Is there a gap in a four-state chain with the moves 02 ↔ 20 and 22 ↔ 31?

Each site of an infinite chain has the states |0⟩, |1⟩, |2⟩, |3⟩, and H = Σhᵢ, where hᵢ acts on 2 consecutive sites as P₁ + P₂ + P₃, with orthogonal projectors on
P₁: |02⟩ − 2|20⟩
P₂: 2|22⟩ − |31⟩
P₃: |11⟩
Bound Δ, the infimum of the positive spectrum over all finite defects and domain walls between zero-energy states.

All bounds are rounded outwards (lower ones down, upper ones up). The percentage width comes from the printed bounds.

The moves conserve the counts 2N(1) + N(2) and N(1) − N(3). Up to period 3, the repeating patterns on which no term acts are 0, 3, 01, 03, 12, 23, 001, 003, 013, 033, 132 and 233.

Upper bounds. H maps a finite defect in such patterns only to other shapes and positions of it, and any positive level among these is at least Δ. A search of hundreds of defects for low levels gave these examples:
- …333 1212…, …333 22 2121… and …333 231 1212… form a closed class, which stays in place. On it 5H = [[1,−2,0], [−2,8,−2], [0,−2,6]]. Here the lowest level is (5 − √21)/5 ≤ 0.08349.
- …333 1010…, …333 22 0101…, …333 202 1010…, …333 022 1010… and …333 031 1010… form a closed class, which stays in place. On it 5H = [[1,−2,0,0,0], [−2,8,−2,0,0], [0,−2,5,−2,0], [0,0,−2,5,−2], [0,0,0,−2,6]]. Here the lowest level is at most 0.07695, a root of 625x⁴ − 2500x³ + 3025x² − 1050x + 64.
- …333 1021 000… belongs to a closed class of 10 shapes, which stays in place. Here the lowest level is at most 0.05657.

On 3 sites, h₁+h₂ splits the strings on which it acts into connected classes:
002 020 200: [[1,−2,0], [−2,5,−2], [0,−2,4]]/5, eigenvalues 0, 3/5, 7/5
011 (and 4 more with this spectrum): 1
021 201 (and 6 more with this spectrum): [[1,−2], [−2,4]]/5, eigenvalues 0, 1
022 031 202 220 310: [[5,−2,−2,0,0], [−2,1,0,0,0], [−2,0,5,−2,0], [0,0,−2,8,−2], [0,0,0,−2,1]]/5, characteristic polynomial x(625x⁴ − 2500x³ + 3150x² − 1300x + 89), eigenvalues 0, 0.0847, 0.650, 1.35, 1.92
111: 2
221 311: [[4,−2], [−2,6]]/5, characteristic polynomial 5x² − 10x + 4, eigenvalues (5 − √5)/5, (5 + √5)/5
222 231 312: [[8,−2,−2], [−2,1,0], [−2,0,1]]/5, eigenvalues 0, 1/5, 9/5

Lower bounds. Let εₘ be the least nonzero level of m consecutive terms with open ends. Terms more than 1 apart commute, so their products are ≥ 0, and ‖h‖ ≤ 1. Squaring the block and adding its translates, as Knabe did, then gives Δ ≥ (mεₘ − 1)/(m − 1), which no length below makes positive. More flexibly, a semidefinite program makes Σᵢⱼhᵢhⱼ/(m − |i − j|) − γΣhᵢ/m + Y⊗1 − 1⊗Y ≥ 0 on the block, where Y acts on the excited states of m − 1 terms, within each class of strings that they connect. Over all translates Y cancels and only distant products are missing, so H² ≥ γH and Δ ≥ γ.
m | largest matrix | εₘ ≥ | in the class of | unknowns in Y | γ | seconds
2 | 5 | 0.0847 | 022 | 3 | fails (≈ −0.67) | 0.02
3 | 10 | 0.0599 | 0222 | 32 | fails (≈ −0.064) | 0.06
4 | 22 | 0.0565 | 02221 | 248 | 0.0320 | 1
5 | 51 | 0.0499 | 022222 | 1688 | 0.0364 | 9.5

What mattered at m = 5. Each version of that inequality is limited by a worst block state (uncertified), whose products at distance 0, 1, … add up to about the best γ, in units of its energy. With Y = 0 it has 8, 25, 41, 25, 1% of its energy on successive terms, whereas Y forces equal shares.
version | % of its energy in the leading parts of h | products by distance | γ
Y = 0 | P₁: 65, P₂: 34, P₃: 1 | 1.000, −1.161, 0.001, 0.0001, ≈0 | none
no products beyond distance 1 | P₁: 50, P₂: 50 | 1.000, −1.254 | none
full | P₁: 64, P₂: 36 | 1.0000, −1.1210, 0.1551, 0.0022, 0.0002 | 0.0364

So 0.0364 ≤ Δ ≤ 0.05657, a width of 36% of the upper bound.